Bounding an observable with 2-RDM conditions: 7 electrons in 6 orbitals of H₃C···Cl···OOH with Cl 1.82 Å from C and 3.86 Å from O6

The reacting complex H₃C···Cl···OOH, with Cl 1.82 Å from C and 3.86 Å from O6, in a straight line. Its heavy atoms lie in the xy plane. Bond lengths in Å: C–H5 1.08. We keep 7 electrons in 6 atom-centred combinations of ROHF/6-31G orbitals of the doublet, and freeze the other 36. They are 1 = sp(C→H5), 2 = s(H5), 3 = sp(Cl→C), 4 = sp(C→Cl), 5 = p(Cl), 6 = pz(O6).

H = Σ h_pq E_pq + ½ Σ (pq|rs)(E_pq E_rs − δ_qr E_ps), where E_pq = a_p†a_q + b_p†b_q, and a and b annihilate up and down electrons. Our bounds are for this finite model, defined by these rounded integrals, with h_pq = h_qp, (pq|rs) = (qp|rs) = (rs|pq) and all others zero. All energies are in millihartree.
h11 = −2483, h22 = −1961, h33 = −2658, h44 = −2570, h55 = −2388, h66 = −1300, h12 = −418, h13 = −37, h14 = −173, h15 = 27, h23 = −22, h24 = −44, h25 = −2, h34 = −329, h35 = 11, h45 = 6
(11|11) = 792, (11|22) = 493, (11|33) = 313, (11|44) = 627, (11|55) = 257, (11|66) = 91, (22|22) = 825, (22|33) = 230, (22|44) = 370, (22|55) = 204, (22|66) = 85, (33|33) = 632, (33|44) = 391, (33|55) = 503, (33|66) = 132, (44|44) = 717, (44|55) = 303, (44|66) = 97, (55|55) = 527, (55|66) = 133, (66|66) = 783
(12|12) = 14, (13|13) = 2, (14|14) = 66, (15|15) = 1, (24|24) = 6, (34|34) = 11, (35|35) = 43, (45|45) = 2
(11|12) = 4, (11|13) = 10, (11|14) = 21, (11|15) = 7, (11|24) = 5, (11|34) = −6, (11|35) = −3, (11|45) = −2, (22|12) = 27, (22|13) = 9, (22|14) = 13, (22|15) = 3, (22|23) = −2, (22|24) = −20, (22|35) = −5, (22|45) = −3, (33|12) = −4, (33|13) = −7, (33|14) = 25, (33|15) = −3, (33|23) = −4, (33|24) = 11, (33|25) = −1, (33|34) = 20, (44|12) = −17, (44|13) = 5, (44|14) = 28, (44|15) = 1, (44|24) = 16, (44|34) = 13, (55|12) = −2, (55|13) = −7, (55|14) = 17, (55|15) = −1, (55|23) = −2, (55|24) = 8, (55|25) = −1, (55|34) = 4, (55|35) = −1, (66|13) = −2, (66|14) = 3, (66|24) = 1, (66|34) = −3
(12|13) = 1, (12|14) = 4, (12|24) = −3, (12|34) = 1, (12|35) = −1, (12|45) = −1, (13|14) = −4, (13|35) = −2, (13|45) = −1, (14|15) = −1, (14|24) = −2, (14|25) = −1, (14|34) = 6, (14|35) = −5, (14|45) = −2, (15|34) = −1, (15|35) = −1, (24|34) = 1, (24|35) = 1, (35|45) = 2

We want two-sided bounds on A = n1, the number of electrons in sp(C→H5), in the lowest doublet. Which conditions matter for it? The variational 2-RDM (two-electron reduced density matrix) lower bound, or bootstrap, is a semidefinite program. Its unknowns are the one- and two-body moments (expectation values), and it minimizes ⟨H⟩ under conditions that the true state meets. The moments that it finds, the minimizer, need not be those of any state. They can be taken real, and averaged over spin rotations and the changes of orbitals' signs that leave H unchanged. For an open shell, averaging over rotations makes the program smaller but the bound weaker. We start with the sum rules ⟨N⟩ = 7, ⟨E_pq N⟩ = 7⟨E_pq⟩ and ⟨S²⟩ = ¾, and with ⟨O†O⟩ ≥ 0 for every O that removes two electrons (the P condition), adds two (Q) or moves one (G). To bound A, we minimize ⟨A⟩ or ⟨−A⟩ instead, with the ceiling ⟨H⟩ ≤ −10882.97, which is just above the energy of the trial state. At each step we try further conditions, going on to larger ones, up to a limit, if none gains much. We shortlist them by their results, and from that list keep the cheapest that narrows the range at least nine tenths as much as the best. Tables also give the gain in the energy bound.

For orbital 1, say, α1 = a1†a1, β1 = b1†b1, α1′ = 1 − α1, n1 = E11, m1 = 2 − n1, q1 = n1 − 1, S1 is its spin, and s1 projects on single occupation. A configuration lists the number of electrons in each orbital. We compare with a trial state, here the lowest doublet eigenvector, at −10882.974. Its main configurations, with their weights rounded down, are 111121 34.1%, 201121 16.1%, 112021 15.6%, 202021 8.7%, 021121 8.5%, 110221 7.7%. Numbers are computed in floating point unless they are called proved. Proved bounds are rounded outwards. Unproved energies and gains can be off by 1 in their last digit, as we round them so that they add up. Working uses the printed numbers, an expectation value given without working uses the unrounded moments, and a 0 may be a small number rounded.

The trial state has ⟨A⟩ = 1.1415. Adding λA to H, made Hermitian, would change its energy by λ⟨A⟩ − ½χλ² to second order, with χ = 0.813 per hartree. So actual states with a small extra energy g can shift ⟨A⟩ by about √(2χg). P, Q and G bound the energy by −10884.129, which is g = 1.159 below the ceiling, and that suggests a range of ±0.0434. Diagonalizing H + λA for all λ shows that actual doublet states within that g shift it by −0.0435 and +0.0433 at most.

Step 1. The range is 1.0984 to 1.1852, a width of 0.0868. We always look at the end that is further from the trial state's value. Here that is the upper end, the minimizer of ⟨−A⟩. We show a few of the moments, rounded, in units of 10⁻⁵. We mostly pick ones that differ a lot from the trial state's, or that A or a test below depends on.
moment | meaning | trial state | minimizer
n1 | electrons in sp(C→H5) | 114148 | 118520
q1 | excess electrons in sp(C→H5) | 14148 | 18520
q2 | excess electrons in s(H5) | −13913 | −18248
s1 | sp(C→H5) singly occupied | 57648 | 56903
s6 | pz(O6) singly occupied | 100000 | 99990
q4q6 | excess electrons in sp(C→Cl) times excess electrons in pz(O6) | 0 | 26
E41² | a pair from sp(C→H5) to sp(C→Cl) | −946 | −1268
Against the trial state, the minimizer changes the terms of H that move no electrons by −5.98. Among the others, it saves most on moving a pair from sp(C→H5) to sp(C→Cl) (−0.21), then a pair from sp(C→H5) to s(H5) (−0.13), then a pair from p(Cl) to sp(Cl→C) (−0.10).

In the first two steps we search separately for broken equations ⟨[H, E_pq]⟩ = 0, and may reserve a numbered test for one of them, even if other kinds of test promise more. To find the other numbered tests, we scan thousands of simple inequalities at the minimizer, and pick a few that it breaks, favouring short ones with a large estimated gain. For contrast, we sometimes add one that it meets.

(1) An eigenstate's energy doesn't change to first order when sp(C→H5) is rotated into s(H5), so ⟨[H, E21]⟩ = 0. We write out the commutator's largest terms, with the moments as plain numbers, and add the others last.
⟨[H, E21]⟩ = ⟨−200 E21 + 304 E21n2 + 271 E21m1 − 426.5 q1 + 426.5 q2 − 257 E21q4 − 60 E41E24 + …⟩ = −200(0.96265) + 304(0.37405) + 271(0.37264) − 426.5(0.1852) + 426.5(−0.18248) − 257(−0.14317) − 60(−0.4044) + 21.896 ≈ −51.694, which is impossible.

(2) X = α6 + β6 − β4 takes integer values, so X(X − 1) ≥ 0.
⟨½X(X − 1)⟩ = ⟨β4 − β4α6 − β4β6 + α6β6⟩ = 42347 − 21191 − 21174 + 10 = −8, which is impossible. The trial state gives 0.

(3) The spin of sp(Cl→C) can couple to sp(C→Cl) only while that holds one electron, and S3·S4 is −¾ in a singlet and ¼ in a triplet. So S3·S4 ≥ −¾ s4.
⟨¾ s4 + S3·S4⟩ = ¾(59008) + (−44228) = 28, so it holds. The trial state gives 62.

Erdahl's T2 condition is ⟨O†O + OO†⟩ ≥ 0 for any sum O of products of a creator followed by two annihilators. The three-body terms cancel.
(4) This tests the amplitude for moving an electron from p(Cl) to sp(C→H5) with the T2 operators u = b1†a1a2, v = b1†a2a5 and w = b4†a2a4, writing (u,v) for ⟨u†v + vu†⟩.
(u,u) = ⟨α1β1′α2 + α1′β1α2′⟩ = ⟨β1 − α1β1 + α1α2 − β1α2⟩ = 59260 − 30809 + 147 − 28565 = 33
(v,v) = ⟨β1′α2α5 + β1α2′α5′⟩ = ⟨α2 − β1α2 + β1α5′ − α2α5′⟩ = 40876 − 28565 + 104 − 142 = 12273
(w,w) = ⟨α2α4β4′ + α2′α4′β4⟩ = ⟨β4 + α2α4 − α2β4 − α4β4⟩ = 42347 + 17459 − 18465 − 12843 = 28498
(u,v) = ⟨a1†a5β1 − a1†a5α2⟩ = −1560 − (−2197) = 637
(u,w) = ⟨a1†b4†b1a4⟩ = −997
(v,w) = ⟨−a4†b1†b4a5⟩ = 51
For O = 20u − v + w, (O,O) = 400(33) + 12273 + 28498 − 40(637) + 40(−997) − 2(51) = −11491, which is impossible. The trial state gives 15776.

T1 is like T2, but for products of three annihilators. Braces limit O to some orbitals. Three sets in braces give the orbitals for each of O's three factors. Doublet or quartet limits O to that spin. The Brillouin conditions are ⟨[H, E_pq]⟩ = 0, which holds in any eigenstate. The stability condition is ⟨[O†, [H, O]]⟩ ≥ 0 for every combination O of the E_pq, which keeps N and S and so can't lower the energy.
A condition's cost is its number of Lagrange multipliers: one for an equation or inequality, and r(r + 1)/2 for each spin block with r rows, which makes 2034 for P, Q and G.
To search for good orbitals for a type of condition, we estimate the gains of many choices for the end that we look at, solve with up to three of the most promising, and list the best for that end. Other candidates may just take the orbitals of a numbered test. In all we solve with 16 conditions, and list 10. From a long list like this one we also drop some at random, but never the best of all for that end.
condition | cost | energy gain | least ⟨A⟩ | greatest ⟨A⟩ | width
(2) alone | 1 | 0.012 | 1.0986 | 1.1850 | 0.0864
(1) alone | 1 | 0.000 | 1.1348 | 1.1489 | 0.0141
(4) with any coefficients | 6 | 0.142 | 1.1008 | 1.1822 | 0.0814
Brillouin conditions | 15 | 0.000 | 1.1379 | 1.1449 | 0.0070
(2) for every choice of orbitals | 30 | 0.014 | 1.0986 | 1.1850 | 0.0864
T2 on {1,4}†{2}{1,4,5} | 99 | 0.167 | 1.1013 | 1.1817 | 0.0804
doublet T2 on {3,4}†{1,2}{3,4} | 136 | 0.272 | 1.1035 | 1.1796 | 0.0761
doublet T1 on {1,4}{2,4}{1,2,3,5} | 253 | 0.835 | 1.1184 | 1.1644 | 0.0460
quartet T2 on {1,2,3,4} | 300 | 0.672 | 1.1131 | 1.1694 | 0.0563
stability condition | 666 | 0.000 | 1.0984 | 1.1852 | 0.0868
The Brillouin conditions close 0% of the energy gap, but 92% of the range. We keep (1) alone.

Step 2. We look at the upper end, the minimizer of ⟨−A⟩. The unit is now 10⁻⁴.
moment | meaning | trial state | minimizer
n1 | electrons in sp(C→H5) | 11415 | 11489
q3 | excess electrons in sp(Cl→C) | 1467 | 1885
q4 | excess electrons in sp(C→Cl) | −1464 | −1878
q3q4 | excess electrons in sp(Cl→C) times excess electrons in sp(C→Cl) | −4090 | −4190
E15 | an electron from p(Cl) to sp(C→H5) | −432 | −507

(5) An eigenstate's energy doesn't change to first order when sp(Cl→C) is rotated into sp(C→Cl), so ⟨[H, E43]⟩ = 0.
⟨[H, E43]⟩ = ⟨304 E43n4 + 219 E43m3 − 71 E43 − 313.5 q3 + 313.5 q4 + 314 E43q1 + 64 E13E41 + …⟩ = 304(0.3652) + 219(0.3656) − 71(0.9579) − 313.5(0.1885) + 313.5(−0.1878) + 314(0.1397) + 64(−0.5542) + (−51.01) ≈ −37.51, which is impossible.

(6) This tests the amplitude for moving two electrons from s(H5) and sp(Cl→C) to sp(C→H5) and sp(C→Cl) with the T1 operators u = b1a3a4, v = a1a3b4 and w = a2a3b3.
(u,u) = ⟨β1α3α4 + β1′α3′α4′⟩ = ⟨1 − β1 − α3 − α4 + β1α3 + β1α4 + α3α4⟩ = 1
(v,v) = ⟨α1α3β4 + α1′α3′β4′⟩ = ⟨1 − α1 − α3 − β4 + α1α3 + α1β4 + α3β4⟩ = 2801
(w,w) = ⟨α2α3β3 + α2′α3′β3′⟩ = ⟨1 − α2 − α3 − β3 + α2α3 + α2β3 + α3β3⟩ = 1827
(u,v) = ⟨−a1†b4†b1a4⟩ = 99
(u,w) = ⟨−a4†b1†b3a2⟩ = 64
(v,w) = ⟨a1†b4†b3a2⟩ = 2208
For O = 8u − v + w, (O,O) = 64(1) + 2801 + 1827 − 16(99) + 16(64) − 2(2208) = −284, which is impossible. The trial state gives 137.

We can ask that a few orbitals have a positive reduced density matrix, with only the electron numbers and spins that the other orbitals can complete. Its higher moments are new unknowns, shared with any other condition on those orbitals.
We solve with 11 conditions, and list 9.
condition | cost | energy gain | least ⟨A⟩ | greatest ⟨A⟩ | width
(5) alone | 1 | 0.000 | 1.1375 | 1.1459 | 0.0084
Brillouin conditions | 15 | 0.000 | 1.1379 | 1.1449 | 0.0070
T1 on {3}{1,2}{3,4} | 24 | 0.114 | 1.1350 | 1.1483 | 0.0133
density matrix of {1,2,4} | 104 | 0.430 | 1.1355 | 1.1464 | 0.0109
quartet T1 | 210 | 0.108 | 1.1351 | 1.1486 | 0.0135
T1 on {1,2,3,4} | 220 | 0.636 | 1.1366 | 1.1460 | 0.0094
density matrices of {1,2,3}, {1,2,4} and {1,3,4} | 312 | 0.758 | 1.1373 | 1.1453 | 0.0080
T2 on {1,2,4}†{1,2}{3,4} | 378 | 0.346 | 1.1352 | 1.1472 | 0.0120
stability condition | 666 | 0.000 | 1.1348 | 1.1489 | 0.0141
We keep the Brillouin conditions.

Step 3. We look at the lower end, the minimizer of ⟨A⟩. The unit is now 10⁻⁵.
moment | meaning | trial state | minimizer
n1 | electrons in sp(C→H5) | 114148 | 113786
q1q6 | excess electrons in sp(C→H5) times excess electrons in pz(O6) | 0 | −50
S1·S3 | spin correlation of sp(C→H5) and sp(Cl→C) | −1081 | −1809
S1·S4 | spin correlation of sp(C→H5) and sp(C→Cl) | 1028 | 1749
E21² | a pair from sp(C→H5) to s(H5) | 39499 | 38036

(7) X = α1 + α6 + β6 − 1 takes integer values, so X(X − 1) ≥ 0.
⟨½X(X − 1)⟩ = ⟨1 − α1 − α6 − β6 + α1α6 + α1β6 + α6β6⟩ = 100000 − 56893 − 50014 − 50014 + 28434 + 28448 + 28 = −11, which is impossible. The trial state gives 0.

T2′ extends T2 by letting each of its two squares add its own single annihilators, on any of the same orbitals, to O. Three-positivity is ⟨O†O⟩ ≥ 0 for every O with terms of degree one and three, with the three-body moments as new unknowns.
We solve with 11 conditions, and list 6.
condition | cost | energy gain | least ⟨A⟩ | greatest ⟨A⟩ | width
density matrix of {1,6} | 15 | 0.000 | 1.1379 | 1.1449 | 0.0070
(7) for every choice of orbitals | 30 | 0.009 | 1.1379 | 1.1449 | 0.0070
T2′ on {1,3,4} | 606 | 0.302 | 1.1385 | 1.1444 | 0.0059
T1 on {2,3,6}{1,3,4,6}{2,3,4,6} | 685 | 0.546 | 1.1388 | 1.1437 | 0.0049
density matrix of {1,2,3,4} | 846 | 1.025 | 1.1402 | 1.1422 | 0.0020
three-positivity on {1,3,4} | 1094 | 0.466 | 1.1389 | 1.1443 | 0.0054
We keep the density matrix of {1,2,3,4}.

For comparison, we add whole conditions to P, Q and G in place of ours.
condition | cost | energy gap | width | width with the Brillouin conditions too
all of T1 | 2695 | 0.091 | 0.0249 | 0.0016
all of T2′ | 30201 | 0.001 | 0.0060 | 0.0004

For the member of the multiplet with Sz = S, which S₊ annihilates, instead of the average over rotations, P, Q and G alone would cost 5772 and leave an energy gap of 1.066.

For the conditions that we kept, the Lagrange multipliers write A and −A as constants plus terms with nonnegative expectation values (sum-of-squares certificates, too long to print). Rounding them and the trial state, checking in exact arithmetic and rounding the result outwards proves 1.1402 ≤ ⟨A⟩ ≤ 1.1422.